80 electrons with spin and two valleys in a two-dimensional parabolic dot

N = 80 electrons with spin and two valleys have H = Σ½(pᵢ² + rᵢ²) + ΣV(rᵢⱼ) on ℝ², in oscillator units, with V = 0.25/r for each of 3160 pair distances r. E is the ground-state energy.

Bounds are rounded outwards (lower ones down, upper ones up); a tiny safety margin can shift even round values. Gaps come from the printed numbers.

Filling shells gives 4 × 1 + 8 × 2 + 12 × 3 + 16 × 4 + 20 × 5 + 20 × 6 = 340 for V = 0, of which 339 is internal. Keeping fractions x of the internal kinetic energy and y of the trap leaves 339√(xy).

Tangent: convexity in r² gives 1/r ≥ 3/(2 × 3.45) − r²/(2 × 3.45³). Over 3160 pairs that uses 80 × 0.25/3.45³ = 0.48705 of the trap, so E ≥ 1 + 339√0.51295 + 1185/3.45, at least 587.27.

Pairs: give them 0.05 of the kinetic energy and 0.51 of the trap, as 0.1p²/80 + 0.51r²/160 + 0.25/r each. Its levels are certified to be at least 0.1138 if even and 0.1139 if odd, and the Young diagram [4²⁰] allows the most even pairs, (3160 − 640)/2 = 1260. So E ≥ 1 + 339√(0.95 × 0.49) + 1260 × 0.1138 + 1900 × 0.1139 ≥ 592.08. Giving them everything, as Hall and Post do, yields 512.04.

Onsager: centre a countercharge 80 on the centre of mass, ρ = 0, with surface density ∝ √(4.35² − ρ²). In the plane its potential is at least 60π(1 − ρ²/37.845)/4.35, and its self-energy is 1920π/4.35. Spreading each electron on a sphere of radius 4.35/√240 costs at most √240/4.35. As field energy is positive, ΣV + 0.57250 × ½Σρᵢ² ≥ 0.25 × (2079.951 − 284.909) up to rounding, so E ≥ 1 + 339√0.42750 + 448.761, at least 671.41.

From above, average the C(24, 20) determinants of least quanta at internal frequency Ω. By relative quanta q, with 1/r in units of √(πΩ/2):
q | pairs | ⟨1/r⟩ | product
0 | 274.619 | 1 | 274.619
1 | 607.957 | 1/2 | 303.979
2 | 392.122 | 1/2 | 196.061
3 | 608.526 | 3/8 | 228.197
4 | 316.941 | 3/8 | 118.853
5 | 420.295 | 5/16 | 131.342
6 | 187.566 | 5/16 | 58.614
7 | 208.526 | 35/128 | 57.019
8 | 74.310 | 35/128 | 20.319
9 | 57.957 | 63/256 | 14.263
10 | 11.181 | 63/256 | 2.752
The sum is 1406.018, so the energy is 1 + 169.5(Ω + 1/Ω) + 440.546√Ω, and Ω = 0.61 gives E ≤ 726.35.

Relative to the shift 726.35 − 340, the gaps are 36% for the tangent, 35% for pairs and 14% for Onsager, so 671.41 ≤ E ≤ 726.35.

For other N:
N | free | tangent point | tangent bound | radius | Onsager | Ω | upper
40 | 120 | 2.85 | 193.31 | 3.6 | 211.37 | 0.65 | 234.64
79 | 334 | 3.45 | 575.79 | 4.35 | 657.71 | 0.61 | 711.84
81 | 346 | 3.45 | 598.79 | 4.35 | 685.17 | 0.61 | 740.94
160 | 960 | 4.2 | 1787.21 | 5.25 | 2123.74 | 0.57 | 2252.31